CH₃ torsion in 1-methylindole: the A–E splitting

The CH₃ group of 1-methylindole (SMILES Cn1ccc2ccccc21) turns about its C–N bond. In cm⁻¹, on 2π-periodic functions,

H = −5.31 d²/dφ² + V, V = 321(1 − cos 3φ)/2 − 44(1 − cos 6φ)/2.

V was fitted to MP2/def2-TZVP energies along a relaxed scan, and F = 5.31 comes from the reduced moment of inertia; the rounded numbers define H.

H mixes the waves exp(imφ) only within a class of m modulo 3. Let E_A and E_E be the lowest levels for m ≡ 0 and m ≡ 1, and bound δ = E_E − E_A. All claims are about this model, not about experiment.

Bounds, including derived ones, are rounded outwards (lower ones down, upper ones up). Widths, ratios and the difference of two Ritz values come from the printed numbers.

With c = cos 3φ, V = 116.5 − 160.5c + 44c² ≥ 0. The positive function exp(bc) has local energy Hψ/ψ = V + 47.79(bc − b²(1 − c²)). At b = 0.86 that is 81.15452 − 119.4006c + 79.34548c², least at c = 0.752, so by Barta's inequality both levels are at least 36.23.

In plane waves the diagonal is 5.31m² + 138.5, and m is coupled to m ± 3 by −80.25 and to m ± 6 by 11. For E_E keep the 3 waves m = −2, 1, 4, whose diagonal entries are 159.74, 143.81, 223.46. The lowest eigenvector of this block is about (0.546, 0.771, 0.328), and gives E_E ≤ 53.0.

Since V ≥ 0 and E_E ≤ 53, on the omitted waves H − E_E is at least the diagonal matrix 5.31m² − 53, which is 79.75 at m = −5, 207.19 at m = 7, 286.84 at m = −8 and 478 at m = 10, and larger beyond. Eliminating them (a Schur complement) therefore takes at most Σₘ H_am H_mb/(5.31m² − 53) from the block, as a matrix in a and b. The corners lose 80.25²/79.75 + 11²/286.84 = 81.175 at m = −2 and 80.25²/207.19 + 11²/478 = 31.336 at m = 4; the off-diagonal entries beside them lose −11.1 and −4.26, and the diagonal loses 2.10 at m = 1. With 26.5 subtracted from its diagonal, the lowered block has the positive pivots 52.07, 23.28, 1.5. So E_E ≥ 26.5.

Keeping more waves of least |m| in each class gives:

waves | E_A | E_E | δ | width/final δ | time
1 | ≤ 138.5 | ≤ 143.9 | no bound | – | 1 ms
3 | [39.1, 50.7] | [26.5, 53.0] | [−25, 14] | 940 | 7 ms
5 | [45.434, 45.485] | [45.40, 45.64] | [−0.09, 0.21] | 7.3 | 20 ms
7 | [45.4495, 45.4507] | [45.49094, 45.49169] | [0.0402, 0.0422] | 0.048 | 30 ms
9 | [45.449708, 45.449735] | [45.491032, 45.491106] | [0.04129, 0.04140] | 0.0027 | 50 ms
11 | [45.44971115, 45.44971116] | [45.49104168, 45.49104177] | [0.04133052, 0.04133062] | 2.4×10⁻⁶ | 70 ms

With 1 wave the omitted floor, 47.79 at |m| = 3, is not above the rounded upper bound 138.5, so E_A has no Schur bound. Barta's bound misses E_A by 9.2, or 220 times δ, and the Schur bound overtakes it with 3 waves. The two levels' brackets separate with 7 waves. The difference of two Ritz values is no bound: with 5 waves it is 0.16. For 1-methylindole the splitting is 1.2390 to 1.2391 GHz, 0.00778 of the free rotor's value 5.31 cm⁻¹.

Changing one thing at a time:

change | waves | E_A | δ | lower end/0.04133052
CD₃ (F = 2.69) | 13 | [31.951, 31.952] | [0.0007654, 0.0007655] | 0.0185
CT₃ (F = 1.81) | 15 | [25.999, 26.000] | [3.835×10⁻⁵, 3.836×10⁻⁵] | 0.000928
cos 6φ term dropped | 11 | [58.752, 58.753] | [0.0273257, 0.0273264] | 0.661
coefficient 321 lowered to 270 | 11 | [39.402, 39.403] | [0.08465, 0.08466] | 2.05
coefficient 321 raised to 370 | 11 | [50.731, 50.732] | [0.02156, 0.02157] | 0.522

Without the term in cos 6φ H is Mathieu's operator with q = 321/47.79 ≈ 6.71689. The deep-well formula 286.74·√(2/π)·q^(3/4)·exp(−4√q) gives 0.03003, which is 1.10 times the certified 0.0273257.

Gaps and ratios use the printed bounds unless stated. Intermediate decimals and uncertified values are each rounded from full precision. The final splitting is the row with 11 waves.